Two-sided bounds on the ionization energies of nitryl fluoride

Nitryl fluoride, O₂NF, is planar (yz), with N–F in that order along the twofold axis z. It has N–O = 1.18 Å, N–F = 1.46 Å and ∠ONF = 112°. Ĥ is the Coulomb Hamiltonian of 24 electrons (8 more are frozen) in 14 orbitals: 4a₁² 5a₁² 2b₂² 6a₁² 7a₁² 1b₁² 3b₂² 4b₂² 2b₁² 8a₁² 5b₂² 1a₂² of Hartree–Fock (RHF) in cc-pVDZ, and the lowest 2 of the 4 virtual combinations closest to the STO-3G space. Its rounded integrals define a finite-basis problem, not the continuum one. Energies are in eV, with totals counted from E(RHF) = −303.430 Eh. The Fock levels are 4a₁ −47.89 (39% on N), 5a₁ −43.74 (65% on F), 2b₂ −41.67 (64% on O), 6a₁ −26.46 (51% on O), 7a₁ −23.38 (58% on O), 1b₁ −22.78 (49% on N), 3b₂ −22.32 (76% on O), 4b₂ −19.28 (84% on F), 2b₁ −18.55 (81% on F), 8a₁ −15.82 (66% on O), 5b₂ −15.42 (93% on O), 1a₂ −14.54 (100% on O), 3b₁ 2.74 (51% on O) and 9a₁ 5.68 (47% on N). Percentages are uncertified weights of orbitals on sets of like atoms and, below, of vectors in excitations i → a of the RHF determinant (only the largest are listed).

ψ is the lowest of 861 ¹A₁ states (in C₂v). Bound the vertical ionization energies I₁ ≤ I₂ ≤ …, counted within each symmetry, to ²A₂, ²B₂ and ²A₁ states of O₂NF⁺ in the same orbitals, with trial spaces of up to n + 1 holes and n particles (1h, 2h1p, …) and sharp floors under higher levels. Bounds are rounded outwards. Widths are taken from the printed bounds; other table entries, intermediate steps and diagnostics use unrounded values.

As exceptions, the intervals for I + ε and comparisons between bounds come from the printed numbers. In the tables, the Ritz value θ₁ is an upper bound, and so is rounded up.

A converged Temple bound fixes ψ's energy at −3.0507. Counted from there, Ritz values θ_j are upper bounds on I_j. Let W be the Gram matrix of their residuals, with W₁₁ = σ₁². Let β_m be level m + 1, rounded down after an untimed diagonalization and proved by a Cholesky factorization, so that I_(m+1) ≥ β_m. If θ_m < β_m, the eigenvalues of the m×m matrix θ_j δ_jk − W_jk/√((β_m − θ_j)(β_m − θ_k)) are lower bounds on I₁ to I_m (Lehmann; Temple for m = 1).

²A₂ has 4715 states, beginning with 84% 1a₂ hole, 84% 8a₁ 5b₂ → 3b₁, 58% 2b₁ 1a₂ → 3b₁ and 51% 2b₁ 5b₂ → 9a₁, and β₁ = 18.39, β₂ = 20.19 and β₃ = 20.46. The bare 1a₂ hole has θ = 14.540 + 3.051, and 33% of its variance is from 2h1p terms; its largest part is 12% 1b₁ 1a₂ → 3b₁. At 4h3p, θ₁ = 13.220, θ₂ = 18.481, W₁₁ = 3.478, W₂₂ = 4.878 and |W₁₂| = 0.009519. Temple gives I₁ ≥ 13.220 − 3.478/(18.39 − 13.220) ≈ 12.54. For m = 2 the diagonal is 13.220 − 3.478/6.970 = 12.72 and 18.481 − 4.878/1.709 = 15.63, and the coupling 0.009519/√(6.970×1.709) = 0.00276, so I₁ ≥ 12.72 and I₂ ≥ 15.62.
space | size | ms | θ₁ | σ₁ | I₁ ≥ (m = 1) | I₁ ≥ (m = 2) | I₁ ≥ (m = 3) | I₂ without β₁
1h | 1 | 14 | 17.60 | 11.7 | −153 | – | – | –
2h1p | 71 | 40 | 15.73 | 9.98 | −21.64 | – | – | ≤ 21.64
3h2p | 699 | 68 | 13.44 | 3.83 | 10.47 | −60.92 | – | [11.26, 19.56]
4h3p | 2624 | 1700 | 13.22 | 1.86 | 12.54 | 12.72 | 10.23 | [15.62, 18.49]
At 4h3p, m = 2 is 1.4 times as tight as Temple. At 3h2p, m = 2 is 25 times looser than Temple.

²B₂ has 4810 states, beginning with 79% 5b₂ hole, 69% 4b₂ hole, 57% 8a₁ 1a₂ → 3b₁ and 68% 3b₂ hole, and β₁ = 15.48, β₂ = 18.84 and β₃ = 19.25. The bare 5b₂ hole has θ = 15.416 + 3.051, and 36% of its variance is from 2h1p terms; its largest part is 11% 8a₁ 1a₂ → 3b₁. At 3h2p, Temple gives I₁ ≥ 13.371 − 4.519²/(15.48 − 13.371) ≈ 3.6.
space | size | ms | θ₁ | σ₁ | I₁ ≥ (m = 1) | I₁ ≥ (m = 2) | I₁ ≥ (m = 3) | I₂ without β₁
1h | 4 | 43 | 18.47 | 13.1 | – | – | – | ≤ 22.34
2h1p | 74 | 51 | 15.77 | 10.1 | – | −401 | – | [−17.69, 18.58]
3h2p | 701 | 92 | 13.38 | 4.52 | 3.69 | 6.35 | – | [9.66, 16.07]
4h3p | 2626 | 1400 | 13.06 | 1.95 | 11.47 | 12.38 | 12.37 | [14.56, 15.53]
At 4h3p, m = 2 is 2.3 times as tight as Temple.

²A₁ has 4840 states, beginning with 78% 8a₁ hole, 60% 5b₂ 1a₂ → 3b₁, 47% 7a₁ hole and 35% 4b₂ 5b₂ → 9a₁, and β₁ = 18.87, β₂ = 19.25 and β₃ = 20.20. The bare 8a₁ hole has θ = 15.820 + 3.051, and 38% of its variance is from 2h1p terms; its largest part is 13% 5b₂ 1a₂ → 3b₁. At 3h2p, Temple gives I₁ ≥ 14.024 − 4.478²/(18.87 − 14.024) ≈ 9.88.
space | size | ms | θ₁ | σ₁ | I₁ ≥ (m = 1) | I₁ ≥ (m = 2) | I₁ ≥ (m = 3) | I₃ without β₂
1h | 5 | 39 | 18.88 | 12.5 | – | – | – | ≤ 29.52
2h1p | 79 | 38 | 16.33 | 10.1 | −23.80 | – | – | ≤ 22.56
3h2p | 705 | 62 | 14.03 | 4.48 | 9.88 | – | −212 | [10.83, 20.03]
4h3p | 2641 | 1300 | 13.71 | 1.94 | 12.97 | 11.37 | 12.90 | [16.96, 19.33]
At 3h2p, m = 3 is 54 times looser than Temple.

The best bounds, including those from β, compare with Koopmans' theorem (ε is the Fock level, as rounded) as follows, for the distinct tabulated levels enclosed to within 2 eV:
state | largest part | I | width/I | Koopmans' −ε | I + ε
1 ²B₂ | 79% 5b₂ hole | [12.38, 13.06] | 5.3% | 15.42 | [−3.04, −2.36]
1 ²A₂ | 84% 1a₂ hole | [12.72, 13.22] | 3.9% | 14.54 | [−1.82, −1.32]
1 ²A₁ | 78% 8a₁ hole | [12.97, 13.71] | 5.5% | 15.82 | [−2.85, −2.11]
2 ²B₂ | 69% 4b₂ hole | [15.48, 15.53] | 0.32% | 19.28 | [−3.80, −3.75]
2 ²A₂ | 84% 8a₁ 5b₂ → 3b₁ | [18.39, 18.49] | 0.54% | – | –
3 ²A₁ | 47% 7a₁ hole | [19.25, 19.33] | 0.41% | – | –

The order of 1 ²B₂ and 1 ²A₂ is not decided.